A particle in a convex octagon

The vertices are A(0, 0), B(1, 0), C(5, 1), D(5, 2), E(4, 4), F(2, 5), G(1, 4) and H(0, 1). Bound the lowest eigenvalue λ of the continuum −∇² with hard walls.

Bounds are rounded outwards (lower ones down, upper ones up), and mean energies are rounded up. Gaps and errors come from the printed bounds.

Each side has a linear function d that vanishes on it, and a point's distance from it is d/|∇d|.

side | function | length | value at (5/2, 5/2) | length/distance
AB | d₁ = y | 1 | 5/2 | 2/5
BC | d₂ = 4y + 1 − x | √17 | 17/2 | 2
CD | d₃ = 5 − x | 1 | 5/2 | 2/5
DE | d₄ = 12 − 2x − y | √5 | 9/2 | 10/9
EF | d₅ = 12 − x − 2y | √5 | 9/2 | 10/9
FG | d₆ = x + 3 − y | √2 | 3 | 2/3
GH | d₇ = 3x + 1 − y | √10 | 6 | 5/3
HA | d₈ = x | 1 | 5/2 | 2/5

The area is S = 17, the perimeter P = 16.172, and the last column adds up to Q = 7.7556. As 5d₂ + 11d₄ + 9d₇ = 146, the inradius is R ≤ 146/(5√17 + 11√5 + 9√10) ≤ 1.982. With j = 2.4048255… the first zero of J₀, the classical inequalities for convex regions give:

name | inequality | bound
Hersch | λ ≥ (π/2R)² | 0.6281
Makai | λ ≥ (πP/4S)² | 0.5582
Faber–Krahn | λ ≥ πj²/S | 1.068
Pólya–Szegő | λ ≤ j²Q/2S | 1.320
Pólya | λ ≤ (πP/2S)² | 2.233

Next, |∇ψ|² = (∂yψ)² + (∂xψ)². The longest chords in these directions are (19/4)×(0, 1) (between F and (2, 1/4)) and 5×(1, 0) (between H and C). On a chord t×v, the squared derivative along v costs at least π²/t², so λ ≥ π²(16/361 + 1/25) ≥ 0.8322.

Barta's bound is the infimum of −∇²φ/φ for a positive φ. With φ = d₁^0.1 d₂^0.9 d₃^0.5 d₄^0.5 d₅^0.6 d₆^0.6 d₇^0.4 d₈^0.6 that ratio is

0.09/d₁² + 1.53/d₂² + 0.25/d₃² + 1.25/d₄² + 1.2/d₅² + 0.48/d₆² + 2.4/d₇² + 0.24/d₈² − 0.72/(d₁d₂) + 0.1/(d₁d₄) + 0.24/(d₁d₅) + 0.12/(d₁d₆) + 0.08/(d₁d₇) − 0.9/(d₂d₃) + 1.8/(d₂d₄) + 7.56/(d₂d₅) + 5.4/(d₂d₆) + 5.04/(d₂d₇) + 1.08/(d₂d₈) − 1/(d₃d₄) − 0.6/(d₃d₅) + 0.6/(d₃d₆) + 1.2/(d₃d₇) + 0.6/(d₃d₈) − 2.4/(d₄d₅) + 0.6/(d₄d₆) + 2/(d₄d₇) + 1.2/(d₄d₈) − 0.72/(d₅d₆) + 0.48/(d₅d₇) + 0.72/(d₅d₈) − 1.92/(d₆d₇) − 0.72/(d₆d₈) − 1.44/(d₇d₈).

Exact Bernstein coefficients on 19 triangles show it to be at least 0.878. At (2.4, 2.8), where d = (2.8, 9.8, 2.6, 4.4, 4, 2.6, 5.4, 2.4), it is 0.8803. This bound is below Faber–Krahn's.

Crouzeix–Raviart elements prove λ₂ ≥ 2.71, so Temple's bound is mean − variance/(2.71 − mean). The trial states are d₁d₂d₃d₄d₅d₆d₇d₈ times a polynomial. The mean energy and variance below belong to the polynomial that is best for Temple, and Rayleigh's upper bound has its own.

degree | terms | mean | variance | Temple | Rayleigh | gap/Rayleigh | time
0 | 1 | 1.329 | 1.219 | 0.446 | 1.329 | 66% | 6 ms
1 | 3 | 1.334 | 1.1886 | 0.470 | 1.314 | 64% | 7 ms
2 | 6 | 1.290 | 1.059 | 0.544 | 1.233 | 56% | 9 ms
4 | 15 | 1.283 | 0.759 | 0.751 | 1.203 | 38% | 10 ms
6 | 28 | 1.260 | 0.550 | 0.880 | 1.195 | 26% | 20 ms
8 | 45 | 1.248 | 0.427 | 0.955 | 1.1921 | 20% | 40 ms

Lehmann–Goerisch with 1216 quintic finite-element functions gives 1.189783 ≤ λ ≤ 1.189784. Measured from the latter, Temple's error at degree 8 is about 100 times Rayleigh's. At B, with 166.0°, ψ grows as r^1.08, but these polynomials as r².